A particle in a polyiamond of 25 triangles

·· ▼A ▲B ▼C ▲D ▼E ▲F ·· ··
·· ▲G ▼H ▲I ▼J ▲K ▼L ▲M ▼N
▲O ▼P ▲Q ▼R ▲S ▼T ▲U ·· ··
·· ·· ▼V ▲W ▼X ▲Y ·· ·· ··

These equilateral triangles of side 1 are joined along their common edges. Bound the lowest eigenvalue λ₁ of the continuum −∇² with hard walls. Then enclose the next levels.

Bounds are rounded outwards (lower ones down, upper ones up), and the tabulated levels μ are rounded down. Gaps and ratios come from the printed bounds.

The area is 25√3/4, so Faber–Krahn gives λ₁ ≥ 1.678. Along the three lattice directions, chord lengths ℓ are at most (4, 4, 4) in I, R and S; (4, 4, 3) in H, J, K, Q and T; (4, 3, 3) in B, D, G and P. Each chord costs at least π²/ℓ², |∇ψ|² is 2/3 of the three squared derivatives' sum, and no triangle, listed or not, has a smaller Σ1/ℓ² than the first, so λ₁ ≥ (2π²/3)(1/16 + 1/16 + 1/16) ≥ 1.233.

Crouzeix–Raviart functions are linear on each triangle and match only at edge midpoints. Their lowest level μ obeys μu = 16u − 4s, where s sums u over the other edges of an edge's two triangles. By Collatz–Wielandt, the largest s/u for any positive u on the 29 inner edges bounds μ from below:

edge | u | s | s/u ≤
AB | 24 | 32 + 51 = 83 | 3.459
BC | 32 | 24 + 51 + 38 = 113 | 3.532
BH | 51 | 24 + 32 + 46 + 78 = 180 | 3.530
CD | 38 | 32 + 35 + 68 = 135 | 3.553
DE | 35 | 38 + 68 + 18 = 124 | 3.543
DJ | 68 | 38 + 35 + 89 + 80 = 242 | 3.559
EF | 18 | 35 + 29 = 64 | 3.556
FL | 29 | 18 + 58 + 27 = 103 | 3.552
GH | 46 | 51 + 33 + 78 = 162 | 3.522
GP | 33 | 46 + 23 + 48 = 117 | 3.546
HI | 78 | 51 + 46 + 89 + 91 = 277 | 3.552
IJ | 89 | 68 + 78 + 91 + 80 = 317 | 3.562
IR | 91 | 78 + 89 + 74 + 83 = 324 | 3.561
JK | 80 | 68 + 89 + 58 + 70 = 285 | 3.563
KL | 58 | 29 + 80 + 70 + 27 = 206 | 3.552
KT | 70 | 80 + 58 + 71 + 40 = 249 | 3.558
LM | 27 | 29 + 58 + 8 = 95 | 3.519
MN | 8 | 27 | 3.375
OP | 23 | 33 + 48 = 81 | 3.522
PQ | 48 | 33 + 23 + 74 + 40 = 170 | 3.542
QR | 74 | 91 + 48 + 40 + 83 = 262 | 3.541
QV | 40 | 48 + 74 + 20 = 142 | 3.550
RS | 83 | 91 + 74 + 71 + 59 = 295 | 3.555
ST | 71 | 70 + 83 + 59 + 40 = 252 | 3.550
SX | 59 | 83 + 71 + 30 + 25 = 209 | 3.543
TU | 40 | 70 + 71 = 141 | 3.525
VW | 20 | 40 + 30 = 70 | 3.500
WX | 30 | 59 + 20 + 25 = 104 | 3.467
XY | 25 | 59 + 30 = 89 | 3.560

So μ ≥ 16 − 4×57/16 = 7/4, from JK. Liu's bound 1/λ₁ ≤ 1/μ + (0.1893h)² allows for what such functions miss on triangles of side h. With h = 1 it gives λ₁ ≥ 1.646. From above, take a continuous piecewise linear ψ with these values on the lattice with h = 1/2, where dots lie on the wall:

     ·   ·   ·   ·   ·   ·   ·
       ·   3   7   8   7   4   ·
         ·   9  14  14  10   5   ·   ·   ·
       ·   9  16  18  15   8   3   1   ·
     ·   7  14  18  17  11   ·   ·   ·
   ·   3   9  14  15  11   4   ·
 ·   ·   ·   7  10   8   ·   ·   ·
           ·   4   5   3   ·
             ·   ·   ·   ·   ·

With Σψ² = 3635 and Σψψ′ = 9425 over neighbouring pairs, λ₁ ≤ 32(10905 − 9425)/(10905 + 9425) ≤ 2.330. On finer meshes, the same two methods give:

h | edges | μ | lower | upper | gap/upper | time
1/2 | 133 | 2.0049 | 1.969 | 2.320 | 15% | 8 ms
1/4 | 566 | 2.083 | 2.073 | 2.198 | 5.7% | 20 ms
1/8 | 2332 | 2.1137 | 2.111 | 2.158 | 2.2% | 40 ms
1/16 | 9464 | 2.1257 | 2.125 | 2.144 | 0.89% | 0.5 s (also bounding λ₂ to λ₉)

The finest mesh also proves λ₂ ≥ ρ = 4.71. For a normalized trial state u of energy Λ < ρ and a field σ with div σ = −Λu, let η² = ∫|σ − ∇u|². Lehmann–Goerisch gives 1/λ₁ ≤ 1/Λ + ρη²/(Λ²(ρ − Λ)).

degree | triangles | η² | lower | upper Λ | gap/upper | time
2 | 100 | 0.032 | 2.099 | 2.157 | 2.7% | 10 ms
4 | 100 | 0.0081 | 2.124 | 2.1391 | 0.71% | 20 ms
2 | 200, graded | 0.0047 | 2.1296 | 2.1382 | 0.40% | 20 ms
4 | 300, graded | 3.85×10⁻⁵ | 2.133993 | 2.1340643 | 0.0033% | 60 ms

With λ₆ ≥ 11.2 and five trial states of degree 4, the matrix form of the same bound gives:

level | Liu, h = 1/16 | lower | upper | upper over λ₁'s
2 | 4.714 | 4.72736 | 4.72751 | 2.22
3 | 5.770 | 5.80223 | 5.80276 | 2.72
4 | 8.462 | 8.49540 | 8.49605 | 3.98
5 | 8.933 | 8.95708 | 8.95748 | 4.20